Bottom of the lowest band, from local energies, in a hexagonal lattice with plane group p3

A particle in the infinite continuum has H = −∇² + V, where

V = −0.1 C₁ − 0.1 C₂ − 0.05 C₃
C₁ = cos x + cos y + cos(x − y)
C₂ = sin x − sin y − sin(x − y)
C₃ = cos(3x − y) + cos(2x − 3y) + cos(x + 2y)

The coordinates are the phases bᵢ·r of the cell's reciprocal basis, so ∇² = ∂x² + ∂x∂y + ∂y², with energies in units of ħ²b₁²/2m. Reciprocal vectors G = (h, j) have integer entries, and |G|² = h² + hj + j². Bound the least energy E₀, which is measured from V's mean.

Bounds are rounded outwards (lower ones down, upper ones up). Percentages come from the printed numbers.

Term by term V ≥ −(0.1×3 + 0.1×3 + 0.05×3) = −0.75, and subdividing the cell proves V ≥ v = −0.451. To improve on E₀ ≥ −0.451, write H = (∇ + ∇S)†·(∇ + ∇S) + ε, with S real and periodic. Here ε = V + ∇²S − |∇S|² is the local energy of exp(−S). The first term is nonnegative and annihilates exp(−S), so min ε ≤ E₀ ≤ max ε (Barta).

Build S from C₁, C₂ and C₃. Each symmetrized wave C below has −∇²C = tC, so its coefficient in ∇Cᵢ·∇Cⱼ is that in CᵢCⱼ times (tᵢ + tⱼ − t)/2.

wave | t | size at most
C₁ | 1 | 3
C₂ | 1 | 3
C₃ | 7 | 3
C₄ = cos(2x − y) + cos(x − 2y) + cos(x + y) | 3 | 3
C₅ = sin(2x − y) − sin(x − 2y) − sin(x + y) | 3 | 3
C₆ = cos 2x + cos 2y + cos(2x − 2y) | 4 | 3
C₇ = sin 2x − sin 2y − sin(2x − 2y) | 4 | 3
C₈ = cos(3x − 2y) + cos(2x + y) + cos(x − 3y) | 7 | 3
C₉ = sin(3x − 2y) − sin(2x + y) − sin(x − 3y) | 7 | 3
C₁₀ = cos 3x + cos 3y + cos(3x − 3y) | 9 | 3
C₁₁ = sin 3x − sin 3y − sin(3x − 3y) | 9 | 3
C₁₂ = cos(4x − 2y) + cos(2x − 4y) + cos(2x + 2y) | 12 | 3
C₁₃ = sin(4x − 2y) − sin(2x − 4y) − sin(2x + 2y) | 12 | 3
C₁₄ = cos(4x − y) + cos(3x − 4y) + cos(x + 3y) | 13 | 3
C₁₅ = sin(4x − y) − sin(3x − 4y) − sin(x + 3y) | 13 | 3
C₁₆ = cos(5x − 4y) + cos(4x + y) + cos(x − 5y) | 21 | 3
C₁₇ = cos(6x − 2y) + cos(4x − 6y) + cos(2x + 4y) | 28 | 3

C₁² = 3/2 + C₁ + C₄ + (1/2) C₆, so |∇C₁|² = 3/2 + (1/2) C₁ − (1/2) C₄ − (1/2) C₆
C₁C₂ = −C₂ + (1/2) C₇, so ∇C₁·∇C₂ = −(1/2) C₂ − (1/2) C₇
C₁C₃ = (1/2) C₄ + (1/2) C₆ + (1/2) C₈ + (1/2) C₁₀ + (1/2) C₁₂ + (1/2) C₁₄, so ∇C₁·∇C₃ = (5/4) C₄ + C₆ + (1/4) C₈ − (1/4) C₁₀ − C₁₂ − (5/4) C₁₄
C₂² = 3/2 − C₁ + C₄ − (1/2) C₆, so |∇C₂|² = 3/2 − (1/2) C₁ − (1/2) C₄ + (1/2) C₆
C₂C₃ = −(1/2) C₅ + (1/2) C₇ + (1/2) C₉ − (1/2) C₁₁ − (1/2) C₁₃ + (1/2) C₁₅, so ∇C₂·∇C₃ = −(5/4) C₅ + C₇ + (1/4) C₉ + (1/4) C₁₁ + C₁₃ − (5/4) C₁₅
C₃² = 3/2 + C₃ + C₁₆ + (1/2) C₁₇, so |∇C₃|² = 21/2 + (7/2) C₃ − (7/2) C₁₆ − (7/2) C₁₇

For S = s₁C₁ + s₂C₂ + s₃C₃, ε has mean −1.5 s₁² − 1.5 s₂² − 10.5 s₃², and its terms include C₁ times −0.1 − s₁ − 0.5 s₁² + 0.5 s₂², C₂ times −0.1 − s₂ + s₁s₂ and C₃ times −0.05 − 7 s₃ − 3.5 s₃².

The coefficients −0.1, −0.1 and −1/140 would make ∇²S cancel V. Tuned for a term-by-term estimate, S = −0.1 C₁ − 0.091 C₂ − 0.007 C₃ gives
ε = −0.027936 − 0.0008595 C₁ + 0.0001 C₂ − 0.0011715 C₃ + 0.0073905 C₄ + 0.0015925 C₅ − 0.0005405 C₆ + 0.007826 C₇ − 0.00035 C₈ − 0.0003185 C₉ + 0.00035 C₁₀ − 0.0003185 C₁₁ + 0.0014 C₁₂ − 0.001274 C₁₃ + 0.00175 C₁₄ + 0.0015925 C₁₅ + 0.0001715 C₁₆ + 0.0001715 C₁₇.
The waves add up to at most 0.08154 in size, so E₀ ≥ −0.1095.

Tuned for the true minimum, S = −0.095 C₁ − 0.08 C₂ − 0.0069 C₃ gives
ε = −0.023637405 − 0.0063125 C₁ − 0.0124 C₂ − 0.001866635 C₃ + 0.00607375 C₄ + 0.00138 C₅ + 0.0000015 C₆ + 0.006496 C₇ − 0.00032775 C₈ − 0.000276 C₉ + 0.00032775 C₁₀ − 0.000276 C₁₁ + 0.001311 C₁₂ − 0.001104 C₁₃ + 0.00163875 C₁₄ + 0.00138 C₁₅ + 0.000166635 C₁₆ + 0.000166635 C₁₇.
Subdivision proves −0.0428 ≤ ε ≤ 0.063 everywhere.

Since min ε is concave in S, it can be maximized numerically, and then proved by subdivision. The listed waves join S in order of their terms' sizes in the last ε above. The shortfall is measured from the upper end of −0.02767555 ≤ E₀ ≤ −0.02767554, which Ritz's method and a Schur complement give in 413 fully symmetric functions (the ground state is positive, so it has that symmetry).

waves in S | rounded coefficients of C₁, C₂, C₃ | E₀ ≥ | relative shortfall | time
C₁, C₂ and C₃ | −0.095, −0.080, −0.0069 | −0.0426 | 54% | 24 ms
+ C₄, C₇ | −0.099, −0.088, −0.0072 | −0.0356 | 29% | 47 ms
+ C₅, C₁₄, C₁₅ | −0.098, −0.089, −0.0070 | −0.0330 | 19% | 82 ms
+ C₈, C₉, C₁₀, C₁₂, C₁₃ | −0.100, −0.089, −0.0072 | −0.0293 | 5.9% | 90 ms
+ C₆, C₁₁, C₁₆, C₁₇ | −0.100, −0.089, −0.0072 | −0.02859 | 3.3% | 0.1 s
+ 17 more from the previous row's ε | −0.099, −0.089, −0.0072 | −0.02808 | 1.5% | 0.4 s

Second-order perturbation theory gives −0.1²×(3/2)/1 − 0.1²×(3/2)/1 − 0.05²×(3/2)/7 ≈ −0.03054, which is provably too low, by about 10% of |E₀|.

Scale V by λ, and compare the first row's bound and relative shortfall with those of the Schur complement on the 11 functions of least t, which lowers λV among the rest to a floor proved afresh for each λ. Barta's bounds use the unrounded coefficients.

λ | E₀ at most | floor of λV | rounded coefficients in S | Barta | Schur
1 | −0.02767554 | −0.451 | −0.095, −0.080, −0.0069 | −0.0426 (54%) | −0.02767578 (0.00087%)
4 | −0.35321 | −1.81 | −0.33, −0.20, −0.022 | −0.461 (31%) | −0.35338 (0.048%)
16 | −3.357 | −7.21 | −0.93, −0.39, −0.043 | −3.60 (7.2%) | −3.445 (2.6%)

The Schur bound is the higher at each of these depths.